Barta's bound for the XXZ model on a 10-site fragment of the honeycomb lattice

For 10 spins 1/2, H = Σ (SᵢˣSⱼˣ + SᵢʸSⱼʸ + 0.5 SᵢᶻSⱼᶻ) over 10 bonds: 1–3, 2–4, 3–4, 3–5, 4–6, 5–7, 6–8, 7–8, 7–9, 8–10. Bound the lowest energy E with total Sᶻ = 0, and the step from E to the lowest energy with Sᶻ = 1.

Bounds are rounded outwards (lower ones down, upper ones up) unless marked “about”, and the stars' minima are rounded down. Errors and the step's range come from the printed bounds.

Rotating the sublattice {1,4,5,8,9} by π about z (Marshall) makes every exchange element −1/2, so E ≥ min Hψ/ψ for any ψ > 0 on the 252 configurations with 5 spins down. If a counts antiparallel bonds, ψ = 1 has Hψ/ψ = 1.25 − 0.75a. As a is at most 10 and averages 10×2×5×5/(10×9) = 50/9, −6.25 ≤ E ≤ −2.916.

Take ψ = tᵃ with t = 1.24. Exchanging an antiparallel bond's spins adds −½t^(the change in a) to the diagonal energy. The worst configuration at each a:
a | configurations | down spins of the worst | Hψ/ψ
10 | 2 | {1,4,5,8,9} | −1.25 − ½(4t⁻² + 4t⁻³ + 2t⁻⁴) ≥ −4.023
8 | 20 | {1,4,5,7,8} | −0.75 − ½(t² + 1 + 2t⁻¹ + 2t⁻² + t⁻³ + t⁻⁴) ≥ −3.950
7 | 48 | {1,2,5,6,7} | −0.5 − ½(t + 4 + 2t⁻¹) ≥ −3.927
6 | 60 | {1,2,5,7,8} | −0.25 − ½(2t² + 2t + 2) ≥ −4.028
5 | 56 | {1,5,6,7,8} | −½(t³ + 2t² + t + 1) ≥ −3.611
4 | 52 | {1,3,4,6,9} | 0.25 − ½(2t³ + 2t²) ≥ −3.195
3 | 8 | {1,3,4,5,6} | 0.5 − ½(2t³ + t²) ≥ −2.176
2 | 6 | {1,3,5,7,9} | 0.75 − ½(2t⁴) ≥ −1.615
So E ≥ −4.028. Raising t worsens the row a = 6, and lowering it a = 10. Numerically, those values of a hold 20% and 10% of the true state's weight.

For comparison, a star of d bonds with Sᶻ = m has its lowest level at −Δ/4 − ½√((d+1)²/4 + (Δ² − 1)m²) if |m| ≤ (d − 1)/2, where Δ = 0.5 is the zz coupling. Its polarized states, at Δd/4, lie higher. H is the sum of the stars of 1, 2 and 3 bonds around {1,4,5,8,9}, with the minima −0.125 − 2/4, −0.125 − ½√(1.5² − 0.75×0.5²) and −0.125 − 4/4, so E ≥ −2×0.625 − 0.844 − 2×1.125 = −4.344.

The eigenvector certifies −3.56146 ≤ E ≤ −3.56145. Barta's and Rayleigh's bounds, each optimized, with parameters counted after symmetry and errors relative to that upper end:
  tᵃ (1 parameter): −4.026 (13%) and −3.466 (2.7%)
  a factor per bond (3 parameters): −3.814 (7.1%) and −3.522 (1.1%)
  + pairs at distance 2 (7 parameters): −3.717 (4.4%) and −3.541 (0.57%)
  + all pairs (12 parameters): −3.635 (2.1%) and −3.5532 (0.23%)
Rayleigh's best t is about 1.390, and at its unrounded value Barta's bound is about −4.6.

With 4 spins down, such functions give [−3.588, −3.448]. So by them alone the step lies between −3.588 + 3.5532 = −0.0348 and −3.448 + 3.635 = 0.187, which doesn't even show its sign. That sector's eigenvector certifies [−3.46794, −3.46793], and the two eigenvectors narrow the difference to [0.09351, 0.09353].